Laser alignment of 4-nitropyridine at 3 GW/cm²

Treat 4-nitropyridine (SMILES O=[N+]([O-])c1ccncc1), with the dihedral O–N–C–C near 0°, as a rigid rotor with polarizabilities 15.2, 13.89 and 6.65 Å³ along its principal axes of inertia a, b and c (B3LYP/def2-SVPD), in a linearly polarized, nonresonant laser. With no angular momentum about the polarization, a state is a function of the polarization's direction n = (x, y, z) in that frame. In GHz, with L = −i n×∇ on the unit sphere, rounded rotational constants, a coupling of 0.3163 per Å³·GW/cm² and an isotropic shift dropped,

H = 4.13 L_x² + 1.27 L_y² + 0.974 L_z² − 8.11x² − 6.87y².

Ignoring nuclear spin, bound the ground level E, the distance δ to the lowest level that is odd under n → −n, and the alignment ⟨x²⟩. All claims are about this model, not about experiment.

Bounds, including derived ones, are rounded outwards (lower ones down, upper ones up). Percentages come from the printed numbers.

Write X = x², Y = y² and Z = z², so that X + Y + Z = 1. Since ‖(iL_x − w·yz)ψ‖² ≥ 0, L_x² ≥ w(Z − Y) − w²YZ for any real w, and cyclically for the other axes. The choices w = (−0.57, 1.5, −0.92) give

4.13 L_x² ≥ −2.3541(Z − Y) − 1.341837YZ,
1.27 L_y² ≥ 1.905(X − Z) − 2.8575ZX,
0.974 L_z² ≥ −0.89608(Y − X) − 0.8243936XY,

so H ≥ U ≈ −5.3089X − 5.412Y − 4.2591Z − 1.3418YZ − 2.8575ZX − 0.8244XY. A quadratic on a triangle is lowest at a corner, or at a stationary point of an edge or of the inside. The corners give −5.3089, −5.4120 and −4.2591, and the stationary points −5.4186 at (0, 0.93, 0.07), −5.5948 at (0.684, 0, 0.316), −5.5698 at (0.437, 0.563, 0) and −5.6202 at (0.524, 0.271, 0.205). Hence E ≥ −5.621, where the potential alone gives −8.11.

The table shows what each square is worth, with the other w's optimized again. If the w's add to zero, U is the local energy of the exponential of a quadratic form, as in Barta's method. Slack is the distance to the best upper bound below, −5.4093286, relative to the zero-point energy 2.70.

choice | bound | slack
all three free | −5.621 | 7.8%
sum zero: (−0.57, 1.5, −0.93) | −5.621 | 7.8%
without 4.13 L_x² | −6.274 | 32%
without 1.27 L_y² | −6.259 | 31%
without 0.974 L_z² | −5.959 | 20%

Here the third free parameter gains almost nothing over Barta's form.

From above, a constant has energy −14.98/3, so E ≤ −4.993, too high by 15% of the zero-point energy. To converge, keep the spherical harmonics of one parity up to degree J (Ritz's upper bound), and among the rest replace the potential by −8.11. That lowers H and leaves only degree J + 2 coupled, while higher degrees lie above 0.974(J + 4)(J + 5) − 8.11.

J (even, odd) | E | odd level | δ | time
0, 1 | [−5.62, −4.99] | [−4.21, −3.99] | [0.78, 1.63] | 9 ms
2, 3 | [−5.4100, −5.4048] | [−4.15882, −4.15797] | [1.2459, 1.2521] | 10 ms
4, 5 | [−5.4093379, −5.4093286] | [−4.15874265, −4.15874176] | [1.25058, 1.25060] | 10 ms

This passes the three squares at J = 0. Without the laser δ would be 2.244, so it is now 0.56 of that. E is concave in the coefficient 8.11 of −x², with slope −⟨x²⟩. It is at least −5.37271 at 8.03 and −5.44618 at 8.19, and at most −5.40932 midway. So (−5.37271 + 5.40932)/0.08 ≤ ⟨x²⟩ ≤ (−5.40932 + 5.44618)/0.08, and the a axis of 4-nitropyridine has 0.4576 ≤ ⟨x²⟩ ≤ 0.4608. The last Ritz state has means (0.459, 0.302, 0.239) for (X, Y, Z), uncertified.

Gaps and ratios use the printed bounds unless stated. Intermediate decimals and uncertified values are each rounded from full precision.